Building the Kantorovich potential of five electrons on 10 sites of a square lattice

A finite lattice model has five electrons, at most one per site. The sites are A (0,0), B (0,1), C (0,2), D (1,2), E (2,2), F (0,3), G (1,3), H (2,3), J (0,4), K (1,4):

  A
  B
  C D E
  F G H
  J K

The Coulomb pair energy 120/r is rounded to w = 120, 85, 60, 54, 42, 40, 38, 33, 30, 29 at squared distances r² = 1, 2, 4, 5, 8, 9, 10, 13, 16, 17. The mean occupations are ρ = A 0.6, B 0.5, C 0.4, D 0.6, E 0.8, F 0.3, G 0.5, H 0.6, J 0.3, K 0.4. A plan is a mixture of configurations (lists of occupied sites) with these means, and V is the least mean repulsion of any plan. No quantum state with these occupations has less.

The pair energies are
    B   C   D   E   F   G   H   J   K
A 120  60  54  42  40  38  33  30  29
B     120  85  54  60  54  42  40  38
C         120  60 120  85  54  60  54
D             120  85 120  85  54  60
E                  54  85 120  42  54
F                     120  60 120  85
G                         120  85 120
H                              54  85
J                                 120

Given any potential u on the sites, call a configuration's repulsion minus its sum of u its net energy. If c is the lowest of the 252 net energies, averaging gives V ≥ c + Σ u_i ρ_i. Start from the Hartree potential Σ_{j≠i} w_ij ρ_j, rounded: u = A 221, B 312, C 367, D 396, E 313, F 362, G 405, H 338, J 287, K 310. The lowest is BDFHK, with c = 685 − 312 − 396 − 362 − 338 − 310 = −1033, so V ≥ −1033 + 1647.4 = 614.4.

If every lowest configuration has at most k electrons in a set S, but ρ(S) > k, raising u on S by δ gains δ(ρ(S) − k), until a fuller configuration ties. Each step scans many sets for an S with a large gain. It lists the configurations that are lowest, then one that ties with them soonest and its present net energy. A site written twice counts double, and is raised by 2δ.
1. S = ABDEG has ρ = 3 but gets 2 from BDFHK. ACEGJ has 3 there, at 587 − 221 − 367 − 313 − 405 − 287 = −1006, so δ = 27. Now u = (248, 339, 367, 423, 340, 362, 432, 338, 287, 310), c = −1087, V ≥ 641.4.
2. S = EH has ρ = 1.4 but gets 1 from ACEGJ, BDFHK. BEFGH has 2 there, at 769 − 339 − 340 − 362 − 432 − 338 = −1042, so δ = 45. Now u = (248, 339, 367, 423, 385, 362, 432, 383, 287, 310), c = −1132, V ≥ 659.4.
3. S = ADEGHK has ρ = 3.5 but gets 3 from ACEGJ, BDFHK, BEFGH. ACEGH has 4 there, at 697 − 248 − 367 − 385 − 432 − 383 = −1118, so δ = 14. Now u = (262, 339, 367, 437, 399, 362, 446, 397, 287, 324), c = −1174, V ≥ 666.4.
4. S = AB has ρ = 1.1 but gets 1 from ACEGH, ACEGJ, BDFHK, BEFGH. ABEGJ has 2 there, at 590 − 262 − 339 − 399 − 446 − 287 = −1143, so δ = 31. Now u = (293, 370, 367, 437, 399, 362, 446, 397, 287, 324), c = −1205, V ≥ 669.5.
5. S = ADEHJK has ρ = 3.3 but gets at most 3 from ABEGJ, ACEGH, ACEGJ, BDFHK, BEFGH. ADFHK has 4 there, at 616 − 293 − 437 − 362 − 397 − 324 = −1197, so δ = 8. Now u = (301, 370, 367, 445, 407, 362, 446, 405, 295, 332), c = −1229, V ≥ 671.9.
6. S = BCDE has ρ = 2.3 but gets at most 2 from ABEGJ, ACEGH, ACEGJ, ADFHK, BDFHK. BDEHJ has 3 there, at 696 − 370 − 445 − 407 − 405 − 295 = −1226, so δ = 3. Now u = (301, 373, 370, 448, 410, 362, 446, 405, 295, 332), c = −1235, V ≥ 672.8.
7. S = ABCDEK has ρ = 3.3 but gets 3 from ABEGJ, ACEGH, ACEGJ, BDEHJ, BDFHK. ACEGK has 4 there, at 627 − 301 − 370 − 410 − 446 − 332 = −1232, so δ = 3. Now u = (304, 376, 373, 451, 413, 362, 446, 405, 295, 335), c = −1244, V ≥ 673.7.
8. S = AD has ρ = 1.2 but gets 1 from ABEGJ, ACEGH, ACEGJ, ACEGK, BDEHJ, BDFHK. ADEFH has 2 there, at 693 − 304 − 451 − 413 − 362 − 405 = −1242, so δ = 2. Now u = (306, 376, 373, 453, 413, 362, 446, 405, 295, 335), c = −1246, V ≥ 674.1.
9. S = DG has ρ = 1.1 but gets 1 from ABEGJ, ACEGH, ACEGJ, ACEGK, ADEFH, ADEFK, BDEHJ, BDFHK. BDEGJ has 2 there, at 739 − 376 − 453 − 413 − 446 − 295 = −1244, so δ = 2. Now u = (306, 376, 373, 455, 413, 362, 448, 405, 295, 335), c = −1248, V ≥ 674.3.
10. S = ABCD has ρ = 2.1 but gets 2 from ABEGJ, ACEGH, ACEGJ, ACEGK, ADEFH, ADEFK, BDEGJ, BDEHJ, BDFHK. ABDHK has 3 there, at 631 − 306 − 376 − 455 − 405 − 335 = −1246, so δ = 2. Now u = (308, 378, 375, 457, 413, 362, 448, 405, 295, 335), c = −1252, V ≥ 674.5.
11. S = ABBCCDEF has ρ = 4.1 but gets 4 from ABDHK, ABEGJ, ACEGH, ACEGJ, ACEGK, ADEFH, ADEFK, BDEGJ, BDEHJ, BDFHK. BDEFH has 5 there, at 765 − 378 − 457 − 413 − 362 − 405 = −1250, so δ = 2. Now u = (310, 382, 379, 459, 415, 364, 448, 405, 295, 335), c = −1260, V ≥ 674.7.

The lowest configurations can now be mixed into ρ, and such a plan attains the bound:
probability | configuration | repulsion | sum of u
0.2 | ACEGK | 60 + 42 + 38 + 29 + 60 + 85 + 54 + 85 + 54 + 120 = 627 | 1887
0.1 | ABDHK | 120 + 54 + 33 + 29 + 85 + 42 + 38 + 85 + 60 + 85 = 631 | 1891
0.1 | ACEGH | 60 + 42 + 38 + 33 + 60 + 85 + 54 + 85 + 120 + 120 = 697 | 1957
0.1 | ACEGJ | 60 + 42 + 38 + 30 + 60 + 85 + 60 + 85 + 42 + 85 = 587 | 1847
0.1 | ADEFH | 54 + 42 + 40 + 33 + 120 + 85 + 85 + 54 + 120 + 60 = 693 | 1953
0.1 | BDEFH | 85 + 54 + 60 + 42 + 120 + 85 + 85 + 54 + 120 + 60 = 765 | 2025
0.1 | BDEGJ | 85 + 54 + 54 + 40 + 120 + 120 + 54 + 85 + 42 + 85 = 739 | 1999
0.1 | BDEHJ | 85 + 54 + 42 + 40 + 120 + 85 + 54 + 120 + 42 + 54 = 696 | 1956
0.1 | BDFHK | 85 + 60 + 42 + 38 + 85 + 85 + 60 + 60 + 85 + 85 = 685 | 1945
Hence V = 0.2·627 + 0.1·631 + 0.1·697 + 0.1·587 + 0.1·693 + 0.1·765 + 0.1·739 + 0.1·696 + 0.1·685 = 674.7, which is 148.75 below the mean field, Σ_{i<j} w_ij ρ_i ρ_j = 823.45. Relative to that 148.75, the gap was 41% initially, 5.6% after step 3, 1.3% after step 6, 0.27% after step 9 and 0.13% after step 10.

A state with this density exceeds V by its mean net energy above c. The next configurations are ADEGJ (3 above), ADFHK (3 above), ABDFH (4 above), ABEGK (4 above), ABDHJ (6 above) and ACDHK (6 above). So any state with this density, quantum or classical, whose repulsion is at most 675 has at least 90% of its probability on the twelve lowest ones.